Ga²²⁺ with a weaker or stronger exclusion principle

Ga²²⁺ (fluorine-like gallium) has 9 electrons and a fixed nucleus, with H = Σᵢ(−½∇ᵢ² − 31/rᵢ) + W (continuum, nonrelativistic, atomic units), where W sums 1/rᵢⱼ over 36 pairs. Suppose that the electrons were fermions with g spin states: g = 2 is the real case, and g = 9 has the same lowest energy as bosons. Bound the lowest energy E(g) for g = 1, 2, 5, 8 and 9.

Bounds on energies and on their ratios are rounded outwards (lower ones down, upper ones up). Gaps and percentages come from the printed numbers.

Without W, shell n holds gn² particles at −480.5/n²:

g | shell populations | Σ 1/(2n²) | E(g) ≥
1 | 1, 4, 4 | 11/9 | −1174.6
2 | 2, 7 | 15/8 | −1801.9
5 | 5, 4 | 3 | −2883.0
8 | 8, 1 | 33/8 | −3964.2
9 | 9 | 9/2 | −4324.5

Smearing the 9 electrons to Gaussians of width s lowers their repulsion, and their difference from a screening charge (charges q shaped like exp(−r²/a²)) has a positive Coulomb energy. Dropping that square gives Onsager's inequality W ≥ Σᵢu(rᵢ) − D, with u(r) = maxₛ[Σq erf(r/√(a² + s²))/r − 1/(√(2π)s)] and D = ΣΣqq′/√(π(a² + a′²)). That leaves independent electrons, whose lowest levels we add up. This holds for every g, with g(2l + 1) places in each level of −½∇² − 31/r + u.

For g = 1, (q, a) = (1.18, 0.069), (3.32, 0.16), (4.47, 0.45) gives D ≤ 126.76 and, per electron, the lower bounds 1s −441.69, 2s −92.74, 2p³ −90.49, 3s −36.32, 3p³ −35.37, so E(1) ≥ −948.33 − 126.76 ≥ −1075.1. Hartree–Fock for 1s 2s 2p³ 3s 3p³ gives E(1) ≤ −1058.9.

For g = 2, (q, a) = (1.45, 0.047), (3.28, 0.12), (4.26, 0.23) gives D ≤ 217.20 (the unrounded sum of self-energies near 17.8, 35.8, 31.5 and cross terms near 41.6, 29.7, 60.8) and, per electron, the lower bounds 1s² −420.64, 2s² −84.25, 2p⁵ −80.35, so E(2) ≥ −1411.53 − 217.20 ≥ −1628.8. Hartree–Fock for 1s² 2s² 2p⁵ gives E(2) ≤ −1591.9.

For g = 5, (q, a) = (2.24, 0.032), (2.69, 0.065), (3.99, 0.21) gives D ≤ 333.63 and, per electron, the lower bounds 1s⁵ −393.99, 2s⁴ −80.67, so E(5) ≥ −2292.63 − 333.63 ≥ −2626.3. Hartree–Fock for 1s⁵ 2s⁴ gives E(5) ≤ −2548.8.

For g = 8, (q, a) = (2.6, 0.028), (4.76, 0.057), (1.58, 0.17) gives D ≤ 554.89 and, per electron, the lower bounds 1s⁸ −361.94, 2s −75.54, so E(8) ≥ −2971.06 − 554.89 ≥ −3526.0. Hartree–Fock for 1s⁸ 2s gives E(8) ≤ −3396.7.

For g = 9, (q, a) = (1.6, 0.024), (4.6, 0.044), (2.79, 0.084) gives D ≤ 647.46 (the unrounded sum of self-energies near 42.6, 192, 37.0 and cross terms near 166, 57.7, 153) and, per electron, the lower bounds 1s⁹ −351.16, so E(9) ≥ −3160.44 − 647.46 ≥ −3807.9. Hartree–Fock for 1s⁹ gives E(9) ≤ −3659.0. By hand, 9 copies of exp(−ζr) with ζ = 31 − 5 × 8/16 = 28.5 give −9ζ²/2 ≤ −3655.1.

Each gap, split by evaluating the steps in the determinant, against its exchange and self-interaction energy X (uncertified):

g | gap | gap/upper bound's size | smearing loss | dropped square | the rest | X | gap/X
1 | 16.2 | 1.5% | 6.4 | 9.5 | 0.3 | 33.7 | 0.48
2 | 36.9 | 2.3% | 17.7 | 18.7 | 0.5 | 44.8 | 0.82
5 | 77.5 | 3.0% | 38.2 | 38.6 | 0.7 | 56.3 | 1.4
8 | 129.3 | 3.8% | 61.3 | 66.7 | 1.3 | 73.6 | 1.8
9 | 148.9 | 4.1% | 69.8 | 77.5 | 1.6 | 79.2 | 1.9

Thomas–Fermi theory would make E proportional to g^(2/3), which ratios of the bounds can test.

g | (g/2)^(2/3) | E(g)/E(2), certified | that scaling is
1 | 0.630 | 0.650 to 0.676 | too small
5 | 1.842 | 1.564 to 1.650 | too large
8 | 2.520 | 2.085 to 2.215 | too large
9 | 2.726 | 2.246 to 2.393 | too large

So the exclusion principle costs Ga²²⁺ between 2030.2 and 2216.0 hartree.